Weighted cluster bounds for the mass-imbalanced Hubbard model on a chain with four-rings and five sites per cell at n = 2/5

Spin-½ electrons move on an infinite one-dimensional lattice with sites A, B, C, D and E in each cell. Each cell's bonds, with the far end's cell offset in brackets, are of four types:
  α: A–C
  β: A–D, D–A(1)
  γ: B–D, D–E
  δ: C–E, B–C(1)
Coordination numbers are 3 for A and C, 2 for B and E, and 4 for D.

  H = Σ_bonds [−t↑ T↑_ij − t↓ T↓_ij] + Σ_sites U d_i,

with T↑_ij = c†_i↑ c_j↑ + h.c., T↓_ij = c†_i↓ c_j↓ + h.c., n_i = n_i↑ + n_i↓ and d_i = n_i↑ n_i↓. Here t↑ = 1, t↓ = 0.2 and U = 8. There are n = 2/5 electrons per site, or 2 per cell, with any magnetization, and e is the ground-state energy per site. How well do clusters of 2 to 7 sites bound e from below?

Bounds are rounded outwards (lower ones down, upper ones up), and levels are rounded down unless marked “about”. Unless stated otherwise, gaps and percentages come from the printed numbers.

Single bonds. Sharing each site's terms equally among its bonds writes H − μ Σ n_i, with μ = −2.5, as a sum of two-site operators h.
  α, 1 per cell (1 = A, 2 = C): h = −T↑_12 − 0.2 T↓_12 + (8/3)(d_1 + d_2) + (5/6)(n_1 + n_2). With N = 0 to 4 electrons the lowest levels are 0, −1/6, 3 − (2/15)√181 ≥ 1.2061, 25/6 and 26/3.
  β, 2 per cell (1 = A, 2 = D): h = −T↑_12 − 0.2 T↓_12 + (8/3) d_1 + 2 d_2 + (5/6) n_1 + 0.625 n_2. The levels are 0, 35/48 − (1/48)√2329 ≥ −0.2763, 0.9235, 217/48 − 0.0625√305 ≥ 3.4293 and 91/12.
  γ, 2 per cell (1 = B, 2 = D): h = −T↑_12 − 0.2 T↓_12 + 4 d_1 + 2 d_2 + 1.25 n_1 + 0.625 n_2. The levels are 0, 0.9375 − 0.0625√281 ≥ −0.1102, 1.2997, 5.8125 − 0.0625√697 ≥ 4.1624 and 9.75.
  δ, 2 per cell (1 = C, 2 = E): h = −T↑_12 − 0.2 T↓_12 + (8/3) d_1 + 4 d_2 + (5/6) n_1 + 1.25 n_2. The levels are 0, 25/24 − (1/24)√601 ≥ 0.0201, 1.6427, 155/24 − 0.125√113 ≥ 5.1295 and 65/6.
A cell has ⟨Σ n_i⟩ = 2, so e ≥ [−0.1667 + 2 × (−0.2763) + 2 × (−0.1102) + 2 × (0) − 2.5 × 2]/5 ≥ −1.1880.

Upper bounds come from trial states. Uncorrelated sites, filled at random so as to minimize just the on-site terms, have energy 0. A Hartree–Fock state (local spins up to 0.25, a net spin of 0.20 per site) gives e ≤ −0.6609. A matrix-product state of bond dimension 16 gives e ≤ −0.6609, with Sᶻ = 1 per cell. A gap is the distance from a lower bound to −0.6609, relative to the energy 0.6609 gained over the uncorrelated sites.

Anderson's clusters. Averaging a ground state over the lattice's symmetries keeps its energy and gives equivalent terms equal means. The equivalent sites are B ~ E. So if a cluster operator h has the same total coefficient, for each type of term, as one cell of H − μ Σ n_i, then 5e − 2μ = ⟨h⟩, which is at least the lowest level λ of h over all sectors of particle number and Sᶻ. Each bound has its own best μ, and a cluster's means refer to a mixture of the lowest states of h with the right density. Several clusters (I, II, …) may share h, and then their λ add. In equal sharing, each of them counts once for every symmetric copy that it has per cell. The table gives the lower bound on e when each total is shared equally, and when the shares are optimized. Sites are named by position, so B1 is site B of cell 1.
row | sites | shape | bonds | largest sector | equal weights | optimized | gap | seconds
(a) | A0 C0 E0; A0 D0 E0 | path; path | 1α 1δ; 1β 1γ | 9 | −1.0129 | −1.0065 | 52% | <0.1
(b) | B0 D0 C1; A0 C0 D0 | path; path | 1γ 1δ; 1α 1β | 9 | −1.0129 | −1.0027 | 52% | <0.1
(c) | A0 C0 D0 E0 | 4-ring | 1α 1β 1γ 1δ | 36 | −0.7803 | −0.7803 | 18% | <0.1
(d) | B0 D0 A1 C1 E1 | 4-ring, one dangling site | 1α 1β 1γ 2δ | 100 | −0.8163 | −0.7734 | 17% | 0.1
(e) | B0 D0 A1 C1 D1 E1 | two 4-rings | 1α 2β 2γ 2δ | 400 | −0.7209 | −0.7209 | 9.1% | 0.2
(f) | A0 B0 C0 D0 E0 A1 C1 | two 4-rings | 2α 2β 2γ 2δ | 1225 | −0.7245 | −0.7245 | 9.6% | 1
(g) | B0 D0 E0 A1 C1 D1 E1 | two 4-rings, one dangling site | 1α 2β 3γ 2δ | 1225 | −0.7332 | −0.7079 | 7.1% | 3
With equal weights (d), (f) and (g) each lose to some smaller cluster.

Number the sites as listed, from 1. Row (a) has bonds α 12, δ 23 in I and β 12, γ 23 in II. Its optimized weights, at μ = −0.13, round to
  h on I = −0.2 T↓_12 − 0.4 T↓_23 − T↑_12 − 2 T↑_23 + 4 d_1 + 8 d_3 + 8 d_2 − 0.13 n_1 + 0.51 n_3 + 0.13 n_2.
  h on II = −0.4 T↓_12 − 0.4 T↓_23 − 2 T↑_12 − 2 T↑_23 + 4 d_1 + 8 d_3 + 8 d_2 + 0.26 n_1 − 0.25 n_3 + 0.13 n_2.
With 0, 1, 2, … electrons the lowest levels are about 0.00, −1.999, −1.999, −0.30, 3.58, 10.62, 21.02 on I; 0.00, −2.774, −2.768, −1.20, 3.12, 9.94, 20.28 on II. The proved minima give e ≥ [−1.9995 − 2.7737 − 0.13 × 2]/5 ≥ −1.0067. A separate certificate, not shown, has less rounded coefficients, and its own minima over all particle numbers give −1.0065.

Row (b) has bonds γ 12, δ 13 in I and α 12, β 13 in II. Its optimized weights, at μ = −0.19, round to
  h on I = −0.4 T↓_12 − 0.4 T↓_13 − 2 T↑_12 − 2 T↑_13 + 16 d_1 + 4 d_3 + 4 d_2 + 0.38 n_1 + 0.32 n_3 − 0.34 n_2.
  h on II = −0.2 T↓_12 − 0.4 T↓_13 − T↑_12 − 2 T↑_13 + 8 d_1 + 4 d_2 + 4 d_3 + 0.19 n_1 − 0.13 n_2 + 0.53 n_3.
The levels are about 0.00, −2.672, −2.677, −1.27, 2.62, 7.72, 24.72 on I; 0.00, −1.961, −1.957, −0.49, 3.38, 7.95, 17.18 on II. The proved minima give e ≥ [−2.6769 − 1.9615 − 0.19 × 2]/5 ≥ −1.0037. A separate certificate with less rounded coefficients gives −1.0027.

Row (d) has bonds α 34, β 23, γ 12, δ 14 45. In its certificate, at μ = −0.03, h is the sum over rows of the coefficient times the average of the operators.
operators | equal share | mean at equal shares (uncertified) | optimized coefficient, rounded
T↑_ij on δ bonds, total −2:
  T↑_14 | 1/2 | 0.25 | −1.59
  T↑_45 | 1/2 | 0.94 | −0.41
T↓_ij on δ bonds, total −0.4:
  T↓_14 | 1/2 | 0.00 | −0.2
  T↓_45 | 1/2 | 0.00 | −0.2
d_i on B and E, total 16:
  d_1 | 1/2 | 0.00 | 8
  d_5 | 1/2 | 0.00 | 8
n_i on B and E, total 0.06:
  n_1 | 1/2 | 0.25 | 0.13
  n_5 | 1/2 | 0.50 | −0.07
The terms that leave no choice add −T↑_34 − 0.2 T↓_34 − 2 T↑_23 − 0.4 T↓_23 − 2 T↑_12 − 0.4 T↓_12 + 8 d_3 + 8 d_4 + 8 d_2 + 0.03 n_3 + 0.03 n_4 + 0.03 n_2.
The levels are about 0.00, −3.33, −3.807, −3.802, −3.31, −1.30, 4.80, 12.34, 20.35, 28.86, 40.30. The proved minimum gives e ≥ [−3.8067 − 0.03 × 2]/5 ≥ −0.7734. Equal weights let ⟨T↑_45⟩ exceed ⟨T↑_14⟩ by 0.69, and the optimum brings both to about 0.71.

Reweighting (d) gains 0.0429, or 28% of its gap at equal weights. By the unrounded bounds of separate runs, reweighting only T↑_ij gives 99% of that gain, only n_i gives 38%, only d_i gives under 1% and only T↓_ij gives under 1%. Reweighting all but T↑_ij gives 38%, all but n_i gives 99%, all but d_i gives over 99% and all but T↓_ij gives over 99%.

The gap 0.1125 of (d) splits among the terms of H by the difference of their uncertified means:
term | coefficient per site | mean in the bound | in the best trial state | part of the gap
T↑_ij on α bonds | −0.2 | −0.03679 | 0.26695 | −0.0607
T↑_ij on β bonds | −0.4 | 0.82184 | 0.47283 | 0.1396
T↑_ij on δ bonds | −0.4 | 0.70597 | 0.62043 | 0.0342
Nine smaller terms, not listed, make up −0.0007. These approximate parts add up to 0.1124.

Result: −0.7079 ≤ e ≤ −0.6609, a gap of 7.1%. The lower bound comes from row (g), by a separate certificate that is not shown.